Anticommutation bounds for the Kitaev–Ising model on an octagonal prism

With Pauli matrices X, Y, Z on 16 sites, H is the sum of
ZᵢZⱼ + 3XᵢXⱼ on i–j = 1–2, 3–11, 4–12, 5–13, 6–7, 8–16, 9–10, 14–15
ZᵢZⱼ + 3YᵢYⱼ on i–j = 1–8, 2–3, 4–5, 6–14, 7–15, 9–16, 10–11, 12–13
4ZᵢZⱼ on i–j = 1–9, 2–10, 3–4, 5–6, 7–8, 11–12, 13–14, 15–16
Bound its lowest eigenvalue E₀.

Bounds, including those on the stars' eigenvalues, are rounded outwards (lower ones down, upper ones up). Percentages come from the printed bounds.

The 40 terms alone give E₀ ≥ −16×1 − 16×3 − 8×4 = −96. If strings P anticommute in pairs, (Σ cP)² = Σ c². Split H into such groups, and add up their minima:
  3X₁X₂ + 3Y₁Y₈ + 4Z₁Z₉ ≥ −√34
  3X₃X₁₁ + 3Y₂Y₃ + 4Z₃Z₄ ≥ −√34
  3X₄X₁₂ + 3Y₁₂Y₁₃ + 4Z₁₁Z₁₂ ≥ −√34
  3X₅X₁₃ + 3Y₄Y₅ + 4Z₅Z₆ ≥ −√34
  3X₆X₇ + 3Y₇Y₁₅ + 4Z₇Z₈ ≥ −√34
  3X₈X₁₆ + 3Y₉Y₁₆ + 4Z₁₅Z₁₆ ≥ −√34
  3X₉X₁₀ + 3Y₁₀Y₁₁ + 4Z₂Z₁₀ ≥ −√34
  3X₁₄X₁₅ + 3Y₆Y₁₄ + 4Z₁₃Z₁₄ ≥ −√34
  the 16 terms left, one by one, ≥ −16
So E₀ ≥ −16×1 − 8×√34 ≥ −62.648.

Or split H into stars, each with half of each of one site's bonds. Their lowest eigenvalues are at least −3.779 for {1…16}, so E₀ ≥ −60.464.

From above, take a stabilizer state with Z₁Z₂ = Z₃Z₁₁ = Z₄Z₁₂ = Z₅Z₁₃ = Z₆Z₇ = Z₈Z₁₆ = Z₉Z₁₀ = Z₁₄Z₁₅ = Z₁Z₈ = Z₂Z₃ = Z₄Z₅ = Z₆Z₁₄ = Z₉Z₁₆ = Z₃Z₄ = Z₅Z₆ = −1. Then Z₇Z₁₅ = Z₆Z₇·Z₁₄Z₁₅·Z₆Z₁₄ = −1, Z₁₀Z₁₁ = Z₁Z₂·Z₃Z₁₁·Z₈Z₁₆·Z₉Z₁₀·Z₁Z₈·Z₂Z₃·Z₉Z₁₆ = −1, Z₁₂Z₁₃ = Z₄Z₁₂·Z₅Z₁₃·Z₄Z₅ = −1, Z₁Z₉ = Z₈Z₁₆·Z₁Z₈·Z₉Z₁₆ = −1, Z₂Z₁₀ = Z₁Z₂·Z₈Z₁₆·Z₉Z₁₀·Z₁Z₈·Z₉Z₁₆ = −1, Z₇Z₈ = Z₁Z₂·Z₆Z₇·Z₁Z₈·Z₂Z₃·Z₄Z₅·Z₃Z₄·Z₅Z₆ = −1, Z₁₁Z₁₂ = Z₃Z₁₁·Z₄Z₁₂·Z₃Z₄ = −1, Z₁₃Z₁₄ = Z₅Z₁₃·Z₆Z₁₄·Z₅Z₆ = −1 and Z₁₅Z₁₆ = Z₁Z₂·Z₈Z₁₆·Z₁₄Z₁₅·Z₁Z₈·Z₂Z₃·Z₄Z₅·Z₆Z₁₄·Z₃Z₄·Z₅Z₆ = −1. The other 16 terms average 0, as each anticommutes with one of these (X₁X₂ with Z₁Z₈, X₃X₁₁ with Z₂Z₃, X₄X₁₂ with Z₄Z₅, X₅X₁₃ with Z₄Z₅, X₆X₇ with Z₆Z₁₄, X₈X₁₆ with Z₁Z₈, X₉X₁₀ with Z₉Z₁₆, X₁₄X₁₅ with Z₆Z₁₄, …). So E₀ ≤ −8×4 − 16×1 = −48.

A Lanczos vector on 65,536 states certifies E₀ ≤ −55.62051. Relative to that upper bound, the groups are 13% off, the stars 8.7% and the stabilizer state 14%. A moment bound minimizes ⟨H⟩ requiring only ⟨O†O⟩ ≥ 0, for O in the span of 1 and:
  the 48 single Paulis (112 moments after symmetry): no gain over −96
  the 40 terms, knowing only which anticommute (Lovász): E₀ ≥ −60.593, 8.9% off
  the terms, with their true products (413 moments, 0.1 s): E₀ ≥ −60.386, 8.6% off
  + all strings on a site or bond (1396 moments, 1 s): E₀ ≥ −57.337, 3.1% off
  + products of touching terms (3418 moments, 13 s): E₀ ≥ −55.995, 0.67% off

Uncertified means of each type of term:
term | Lovász | last relaxation | a ground state
ZZ on 1–2, 3–11, 4–12, … | −0.885 | −0.860 | −0.875
XX | −0.466 | −0.370 | −0.350
ZZ on 1–8, 2–3, 4–5, … | −0.885 | −0.830 | −0.847
YY | −0.466 | −0.353 | −0.333
ZZ on 1–9, 2–10, 3–4, … | −0.753 | −0.784 | −0.795